Is there a complete gap above band 1 of a base-centred orthorhombic lattice with space group Cmm2?

An atom in the infinite continuum has H = −∇² + V with

V = −1.5 cos z + 2 sin z − 2.5 cos x cos y cos z.

The coordinates are the phases bᵢ·r of the conventional cell's reciprocal basis, so ∇² = ∂x² + 1.5∂y² + 2∂z², with energies in units of ħ²b₁²/2m. Reciprocal vectors G = (h, j, l) have integer entries with h + j even, and |G|² = h² + 1.5j² + 2l². Bound Δ = min E₂(k) − max E₁(k), over the whole Brillouin zone of the primitive cell.

Bounds are rounded outwards (lower ones down, upper ones up), and squared distances are rounded up. Percentages and bounds on Δ come from the printed numbers, unless marked “before rounding” or “by slope”.

Term by term V ≥ −(1.5×1 + 2×1 + 2.5×1) = −6, and subdividing the cell proves V ≥ v = −4.48. Treated as separate oscillators (uncertified), the wells give Δ ≈ 0.92.

well at (in units of π) | per primitive cell | V | curvatures κ | quanta √(2κ) | lowest level
(0, 0, 1.85) | 1 | −4.47 | 2.24, 3.35, 8.94 | 2.12, 2.59, 4.23 | 0
(0, 1, 1.35) | 1 | −2.24 | 1.12, 1.68, 4.47 | 1.50, 1.83, 2.99 | 0.92

Symmetry and time reversal leave 1/8 of the zone, a polyhedron with corners Γ = (0, 0, 0), (0, 0, 1/2), (1, 0, 0), (1, 1/6, 0), (0, 5/6, 0), (1, 0, 1/2), (1, 1/6, 1/2) and (0, 5/6, 1/2), where |k|² ≤ 37/24. Plane waves up to a cutoff give upper bounds. On the rest H(k) ≥ d(G) = (|G| − |k|max)² − 4.48. If every d exceeds 0.9, subtracting Σ V|G⟩⟨G|V/(d − 0.9) over them (Schur) gives a lower matrix, whose levels below 0.9 are lower bounds at every k. Where a coarse search puts the edges, the two matrices give:

G² up to | waves | least d | E₁ at (1, 0, 1/2) | E₂ at (1/2, 1/2, 0)
8 | 29 | (√10 − 1.24)² − 4.48 ≈ −0.8 | ≤ −0.374, no lower bound | ≤ −0.306, no lower bound
14.5 | 73 | (√16 − 1.24)² − 4.48 ≈ 3.1 | [−0.585, −0.536] | [−0.3550, −0.3452]
24.5 | 159 | (√26 − 1.24)² − 4.48 ≈ 10.4 | [−0.5529, −0.5518] | [−0.34776, −0.34764]
36 | 267 | (√38 − 1.24)² − 4.48 ≈ 19.8 | [−0.552471, −0.552450] | [−0.347700, −0.347697]

With 267 waves, the symmetry points and corners (not all listed) show that Δ ≤ −0.347 + 0.553 = 0.206:

k | levels for V = 0 | E₁ | E₂
Γ | 0, 2 (×2) | [−1.267, −1.266] | [0.845, 0.846]
(0, 0, 1/2) | 1/2 (×2) | [−1.234, −1.233] | [0.719, 0.720]
(1/2, 1/2, 0) | 5/8 (×2) | [−0.879, −0.878] | [−0.348, −0.347]
(1, 0, 0) | 1 (×2) | [−0.572, −0.571] | [−0.137, −0.136]
(1/2, 1/2, 1/2) | 9/8 (×4) | [−0.856, −0.855] | [−0.298, −0.297]
(1, 0, 1/2) | 3/2 (×4) | [−0.553, −0.552] | [−0.099, −0.098]

In between, use that H(k) − |k|² is affine in k. Cut the domain into six cells and freeze the lowest state of each centre. Its energy is at least E₁ and convex in k, so the corners prove E₁ ≤ −0.097:

corners | top Ritz value there
Γ, (0, 0, 1/2), (1, 0, 1/2), (1, 1/6, 1/2) | −0.944, −1.158, −0.291, −0.255
Γ, (0, 0, 1/2), (1, 1/6, 1/2), (0, 5/6, 1/2) | −0.952, −1.166, −0.224, −0.240
Γ, (1, 0, 0), (1, 0, 1/2), (1, 1/6, 1/2) | −0.947, −0.318, −0.276, −0.249
Γ, (1, 0, 0), (1, 1/6, 0), (1, 1/6, 1/2) | −1.017, −0.406, −0.394, −0.115
Γ, (1, 1/6, 0), (0, 5/6, 0), (0, 5/6, 1/2) | −1.064, −0.298, −0.377, −0.097
Γ, (1, 1/6, 0), (1, 1/6, 1/2), (0, 5/6, 1/2) | −0.968, −0.268, −0.225, −0.191

For E₂, cut the domain afresh, and in each cell add to the lower matrix a large multiple of the projector on the centre's lowest state. That has rank one, so the least eigenvalue μ is still at most E₂. For any point c, μ − |k − c|² is concave in k, so its least value at the corners bounds the whole cell. With rounded entries this gives E₂ ≥ −0.760:

corners | μ there | c | squared distance to c | least difference
Γ, (0, 0, 1/2), (1, 0, 1/2), (1, 1/6, 1/2) | 0.743, 0.696, −0.289, −0.313 | (0.84, 0.13, 0.42) | 1.084, 0.744, 0.064, 0.041 | −0.354
Γ, (0, 0, 1/2), (1, 1/6, 1/2), (0, 5/6, 1/2) | 0.747, 0.698, −0.326, −0.130 | (0.56, 0.46, 0.5) | 1.131, 0.631, 0.323, 0.523 | −0.653
Γ, (1, 0, 0), (1, 0, 1/2), (1, 1/6, 1/2) | 0.752, −0.263, −0.230, −0.235 | (1, 0.08, 0.24) | 1.125, 0.125, 0.145, 0.147 | −0.388
Γ, (1, 0, 0), (1, 1/6, 0), (1, 1/6, 1/2) | 0.782, −0.261, −0.259, −0.228 | (1, 0.08, 0.23) | 1.116, 0.116, 0.118, 0.158 | −0.386
Γ, (1, 1/6, 0), (0, 5/6, 0), (0, 5/6, 1/2) | 0.800, −0.309, −0.133, −0.096 | (0.55, 0.47, 0.23) | 0.740, 0.447, 0.607, 0.647 | −0.756
Γ, (1, 1/6, 0), (1, 1/6, 1/2), (0, 5/6, 1/2) | 0.764, −0.292, −0.261, −0.124 | (0.54, 0.47, 0.23) | 0.729, 0.456, 0.496, 0.636 | −0.760

Conversely, E₁ ≥ −0.552471 at (1, 0, 1/2) and E₂ ≤ −0.347697 at (1/2, 1/2, 0), so Δ ≤ 0.204774. The slack is the distance to that, as a share of its size. Now bisect the worst cell repeatedly, each half keeping its parent's bound if that is better. Here the corner values and distances aren't rounded. For comparison, the last column uses only that √(E + 4.48) has slope at most 1 in k, with at least as many cells.

cells | max E₁ ≤ | min E₂ ≥ | Δ ≥ | slack | time | Δ ≥, by slope
6 + 6 | −0.097 | −0.753 | −0.656 | 420% | 0.9 s | −6.353
8 + 8 | −0.191 | −0.650 | −0.459 | 324% | 1.3 s | −5.731
40 + 40 | −0.352 | −0.457 | −0.105 | 151% | 8.8 s | −2.935
200 + 200 | −0.496 | −0.364 | 0.132 | 36% | 44 s | −1.428
800 + 800 | −0.5485 | −0.3478 | 0.2007 | 2.0% | 170 s | −0.647

So 0.2007 ≤ Δ ≤ 0.204774, and the gap is complete. Before rounding, the cutoff's uncertainty in the two levels behind the upper bound makes up under 1% of this interval. Discarding the cells whose bounds rule them out puts the minimum within 0.22 of (1/2, 1/2, 0), up to symmetry. The oscillator estimate is about 4.5 to 4.6 times the gap.

The same proof at other depths gives:

V scaled by | max E₁ | min E₂ | Δ
0.25 | [1.121, 1.143] | [0.537, 0.546] | [−0.606, −0.575]
0.5 | [0.634, 0.663] | [0.321, 0.331] | [−0.342, −0.303]
0.75 | [0.068, 0.120] | [0.006, 0.023] | [−0.114, −0.045]
1 | [−0.552471, −0.5485] | [−0.3478, −0.347697] | [0.2007, 0.204774]

The gap opens between 0.75 and 1 times this depth.